The monomer–dimer gas on the corner-sharing octahedral lattice with two types of bond

The infinite corner-sharing octahedral lattice has sites A, B and C in each cell (r₁,r₂,r₃). With a bare letter meaning cell 0, the bonds of type 1 are the translates of A–B, A–B(−1,0,0), A–B(0,0,−1), A–B(−1,0,−1), A–C, A–C(0,−1,0), A–C(0,0,−1), A–C(0,−1,−1), B–C(1,0,0) and B–C(0,−1,0); those of type 2 are the translates of B–C and B–C(1,−1,0). Dimers cover bonds, no two sharing a site, with activity 2z on type 1 and z on type 2, where z = 1. Bound the pressure p = lim (ln Z)/N per site.

Bounds are rounded outwards (lower ones down, upper ones up), and the gaps between them come from the printed numbers.

By Heilmann–Lieb the matching polynomial's roots are real, with squares x ≤ 4×14 = 56, as a path continues along bonds of total weight at most 14. So p is the mean of g(x) = ½ ln(1 + x), whose derivatives alternate in sign. By Godsil, ⟨xᵏ⟩ counts closed walks of length 2k on the tree of self-avoiding paths, each outward step weighted by its activity over z.

From A, the paths of 1, 2, … steps weigh 16, 192, 2432, 28896, 350048, and the closed walks of 2, 4, … steps 16, 16² + 8×2×12 = 448, 16³ + 2×16×192 + 8×2×12² + 2432 = 14976, then 547584 and 21136448.
From B or C, the paths of 1, 2, … steps weigh 14, 186, 2242, 27442, 328066, and the closed walks of 2, 4, … steps 14, 14² + 4×2×14 + 2×2×12 + 2×13 = 382, 14³ + 2×14×186 + 4×2×14² + 2×2×12² + 2×13² + 2242 = 12676, then 462214 and 17819788.
With eight rings of 3 bonds per cell, of total weight 48, the mean first departs from that on the tree of all non-reversing paths at k = 3: 40616/3 − 6×48/3 = 40328/3.

For k = 0, 1, …, the moments mₖ = ⟨xᵏ⟩ begin 1, 44/3, 404, 40328/3, 1472012/3, 56776024/3, 757215752, 93300068752/3. The means of (56 − x)xᵏ begin 124/3, 1252/3, 27544/3, 786356/3, 8552216, 907810088/3.

A Gauss, Radau or Lobatto rule replaces the spectrum by a few weighted nodes with the same moments up to order K, fixing none, one or both ends of x's range as nodes. The others are the roots of a polynomial that is orthogonal under the weight which vanishes at those ends. The rule integrates a Hermite interpolant of g, whose remainder has one sign, so rules with a node at 0 give lower bounds and the others upper bounds.
K = 1: Lobatto gives (31/42) g(0) + (11/42) g(56), so p ≥ 0.529.
   Gauss gives g(44/3), so p ≤ 1.376.
K = 2: Radau gives (425/909) g(0) + (484/909) g(303/11), so p ≥ 0.892.
   Radau gives 0.90045 g(313/31) + (425/4269) g(56) ≈ 1.084 + 0.201, so p ≤ 1.285.
K = 3: Lobatto gives (123/308) g(0) + (313/561) g(22) + (61/1428) g(56) ≈ 0 + 0.875 + 0.086, so p ≥ 0.961.
   Gauss, from the roots of 425x² − 16914x + 76372, gives 0.6779 g(5.193) + 0.32211 g(34.605) ≈ 0.6180 + 0.5754, so p ≤ 1.194.
K = 4: Radau, from the roots of 19093x² − 993187x + 9858185, gives 0.3048 g(0) + 0.4825 g(13.35) + 0.2127 g(38.66) ≈ 0 + 0.643 + 0.391, so p ≥ 1.034.
   Radau, from the roots of 115497x² − 3938941x + 14115361, gives 0.6112 g(4.069) + 0.3695 g(30.04) + 0.01930 g(56) ≈ 0.496 + 0.635 + 0.039, so p ≤ 1.170.

Gaps are relative to the last row's midpoint, p ≈ 1.10.
K | p ≥ | p ≤ | gap/p
5 | 1.052 | 1.140 | 8.0%
6 | 1.075 | 1.132 | 5.2%
7 | 1.082 | 1.120 | 3.5%
8 | 1.091 | 1.116 | 2.3%
9 | 1.093 | 1.111 | 1.6%
These rules and 9 exact moments took 2 s. The Mayer series begins 22/3 − 101 + 20164/9 − 368003/6 ≈ −59187, with growing terms. Over a range of z, K = 8 gives:
z | p ≥ | p ≤
1/4 | 0.6184 | 0.6203
1/2 | 0.8423 | 0.8506
1 | 1.091 | 1.116
2 | 1.355 | 1.410
4 | 1.629 | 1.726
10 | 1.998 | 2.163

The covered share of the sites is ρ = ⟨zx/(1 + zx)⟩. Its derivatives in x alternate too, and the rules without the top node are Padé approximants. These are the first few.
ρ ≤ 44z/(3 + 44z) ≤ 0.9362
ρ ≥ 484z/(33 + 909z) ≥ 0.5138
ρ ≤ (18700z + 229116z²)/(1275 + 50742z + 229116z²) ≤ 0.8815
ρ ≥ (840092z + 20559512z²)/(57279 + 2979561z + 29574555z²) ≥ 0.6562
K = 9 gives 0.750 ≤ ρ ≤ 0.800. The Bethe approximation, which ignores rings, gives p ≈ 1.1056, and that is not excluded by the bounds.